What does it cost to align the spins of Gd²²⁺?

Gd²²⁺ (molybdenum-like gadolinium) has 42 electrons and a fixed nucleus, with H = Σᵢ(−½∇ᵢ² − 64/rᵢ) + W (continuum, nonrelativistic, atomic units), where W sums 1/rᵢⱼ over 861 pairs. Bound the lowest energy E(S) at total spin S = 0, 3, 6, 9, 13, 16, 20 and 21, and compare it with the ground state's, E₀.

Bounds, including those on the percentage cost of full polarization, are rounded outwards (lower ones down, upper ones up). Gaps and percentages come from the printed numbers.

The Hartree–Fock determinant [Kr] 4d⁶ ⁵D gives E₀ ≤ −10620. A multiplet of spin S or more has a component with 21 + S electrons up and 21 − S down, which fill levels separately. Without W, shell n holds n² of each at −2048/n²:

S | up, by shell | down, by shell | Σ 1/(2n²) | E(S) ≥
0 | 1 + 4 + 9 + 7 | 1 + 4 + 9 + 7 | 55/16 | −14080
3 | 1 + 4 + 9 + 10 | 1 + 4 + 9 + 4 | 55/16 | −14080
6 | 1 + 4 + 9 + 13 | 1 + 4 + 9 + 1 | 55/16 | −14080
9 | 1 + 4 + 9 + 16 | 1 + 4 + 7 | 61/18 | −13881
13 | 1 + 4 + 9 + 16 + 4 | 1 + 4 + 3 | 487/150 | −13299
16 | 1 + 4 + 9 + 16 + 7 | 1 + 4 | 157/50 | −12862
20 | 1 + 4 + 9 + 16 + 11 | 1 | 68/25 | −11142
21 | 1 + 4 + 9 + 16 + 12 | 0 | 56/25 | −9176

This already excludes S = 21 for the ground state. Smearing the 42 electrons to Gaussians of width s lowers their repulsion, and their difference from a screening charge (charges q shaped like exp(−r²/a²)) has a positive Coulomb energy. Dropping that square gives Onsager's inequality W ≥ Σᵢu(rᵢ) − D, with u(r) = maxₛ[Σq erf(r/√(a² + s²))/r − 1/(√(2π)s)] and D = ΣΣqq′/√(π(a² + a′²)). That leaves independent electrons, whose lowest levels we add up. In −½∇² − 64/r + u with no condition on the spin, (q, a) = (1.7, 0.023), (5.7, 0.066), (16.3, 0.17), (18.3, 0.46) gives D ≤ 3089.88 and, per electron, the lower bounds 1s² −1774.92, 2s² −306.64, 2p⁶ −294.28, 3s² −87.47, 3p⁶ −81.77, 3d¹⁰ −70.84, 4s² −34.48, 4p⁶ −32.10, 4d⁶ −27.76, so E₀ ≥ −7730.88 − 3089.88 ≥ −10821.

Refitting the screening for each S, and taking a determinant of that spin, brackets each excitation energy:

S | determinant | E(S) ≤ | E(S) ≥ | E(S) − E₀
0 | [Kr] 4d⁶ | −10620 | −10821 | 0 to 201
3 | [Kr] 4d⁵ 4f | −10615 | −10816 | 0 to 206
6 | [Ar] 3d¹⁰ 4s² 4p³ 4d⁵ 4f⁴ | −10588 | −10787 | 0 to 233
9 | [Ar] 3d⁸ 4s 4p³ 4d⁵ 4f⁷ | −10484 | −10675 | 0 to 337
13 | [Ne] 3s² 3p⁵ 3d⁵ 4s 4p³ 4d⁵ 4f⁷ 5s 5p³ | −10252 | −10427 | 193 to 569
16 | [Ne] 3s 3p³ 3d⁵ 4s 4p³ 4d⁵ 4f⁷ 5s 5p³ 5d³ | −10031 | −10191 | 429 to 790
20 | 1s² 2s 2p³ 3s 3p³ 3d⁵ 4s 4p³ 4d⁵ 4f⁷ 5s 5p³ 5d⁵ 5f² | −8801 | −8920 | 1700 to 2020
21 | 1s 2s 2p³ 3s 3p³ 3d⁵ 4s 4p³ 4d⁵ 4f⁷ 5s 5p³ 5d⁵ 5f³ | −6985 | −7081 | 3539 to 3836

Here are the certificates for four of these rows. For S = 9, (q, a) = (1.7, 0.023), (6.2, 0.068), (14.7, 0.18), (19.2, 0.45) and D ≤ 2970.92 (the unrounded sum of self-energies near 50.1, 226, 479, 327 and cross terms near 166, 155, 81.7, 534, 295, 657). For S = 13, (q, a) = (2.1, 0.025), (7.1, 0.075), (14.1, 0.21), (18.3, 0.53) and D ≤ 2712.00 (the unrounded sum of self-energies near 70.4, 268, 378, 252 and cross terms near 213, 158, 81.7, 507, 274, 511). For S = 20, (q, a) = (2.2, 0.027), (5.7, 0.094), (16.2, 0.27), (17.9, 0.69) and D ≤ 2111.06 (the unrounded sum of self-energies near 71.5, 138, 388, 185 and cross terms near 145, 148, 64.4, 364, 165, 442). For S = 21, (q, a) = (1.9, 0.038), (6.3, 0.11), (16.3, 0.29), (17.5, 0.7) and D ≤ 1984.90 (the unrounded sum of self-energies near 37.9, 144, 365, 175 and cross terms near 116, 119, 53.5, 374, 176, 425). Lower bounds on the filled levels:

subshell | S = 9 | S = 13 | S = 20 | S = 21
1s | 1↑ 1↓ −1781.94 | 1↑ 1↓ −1791.94 | 1↑ 1↓ −1842.91 | 1↑ −1868.06
2s | 1↑ 1↓ −312.11 | 1↑ 1↓ −322.43 | 1↑ −354.01 | 1↑ −362.48
2p | 3↑ 3↓ −300.10 | 3↑ 3↓ −310.57 | 3↑ −345.72 | 3↑ −356.02
3s | 1↑ 1↓ −89.83 | 1↑ 1↓ −96.56 | 1↑ −111.24 | 1↑ −114.09
3p | 3↑ 3↓ −84.31 | 3↑ 2↓ −91.31 | 3↑ −107.14 | 3↑ −110.39
3d | 5↑ 3↓ −73.92 | 5↑ −81.77 | 5↑ −99.70 | 5↑ −103.07
4s | 1↑ −35.23 | 1↑ −38.19 | 1↑ −44.07 | 1↑ −44.98
4p | 3↑ −32.87 | 3↑ −35.87 | 3↑ −42.00 | 3↑ −43.02
4d | 5↑ −28.56 | 5↑ −31.69 | 5↑ −38.19 | 5↑ −39.20
4f | 7↑ −23.08 | 7↑ −26.38 | 7↑ −32.92 | 7↑ −33.80
5s | empty | 1↑ −19.54 | 1↑ −21.55 | 1↑ −21.88
5p | empty | 3↑ −18.49 | 3↑ −20.54 | 3↑ −20.90
5d | empty | empty | 5↑ −18.71 | 5↑ −19.04
5f | empty | empty | 2↑ −16.26 | 3↑ −16.52

So E(9) ≥ −7703.78 − 2970.92 ≥ −10675, E(13) ≥ −7714.60 − 2712.00 ≥ −10427, E(20) ≥ −6808.85 − 2111.06 ≥ −8920 and E(21) ≥ −5095.19 − 1984.90 ≥ −7081. As −10427 > −10620, every ground state of Gd²²⁺ has S ≤ 12. S = 9 is not excluded: its determinant is 136 above the best one, but its gap is 191. Between neighbouring rows the bounds prove E(9) < E(13), E(13) < E(16), E(16) < E(20) and E(20) < E(21).

Each gap, split by evaluating the steps in the determinant, against its exchange energy X (uncertified):

S | gap | smearing loss | dropped square | the rest | X | gap/X
0 | 201 | 88 | 111 | 2 | 213 | 0.94
3 | 201 | 88 | 111 | 2 | 214 | 0.94
6 | 199 | 86 | 109 | 4 | 216 | 0.92
9 | 191 | 83 | 105 | 3 | 214 | 0.89
13 | 175 | 75 | 98 | 2 | 205 | 0.85
16 | 160 | 68 | 90 | 2 | 203 | 0.79
20 | 119 | 49 | 69 | 1 | 185 | 0.64
21 | 96 | 35 | 59 | 2 | 170 | 0.56

From S = 0 to 21 the antiparallel pairs, which no Fermi hole keeps apart, go from 441 to 0, and the smearing loss from 41% to 21% of X. Full polarization costs between 33.3% and 35.5% of the total binding energy.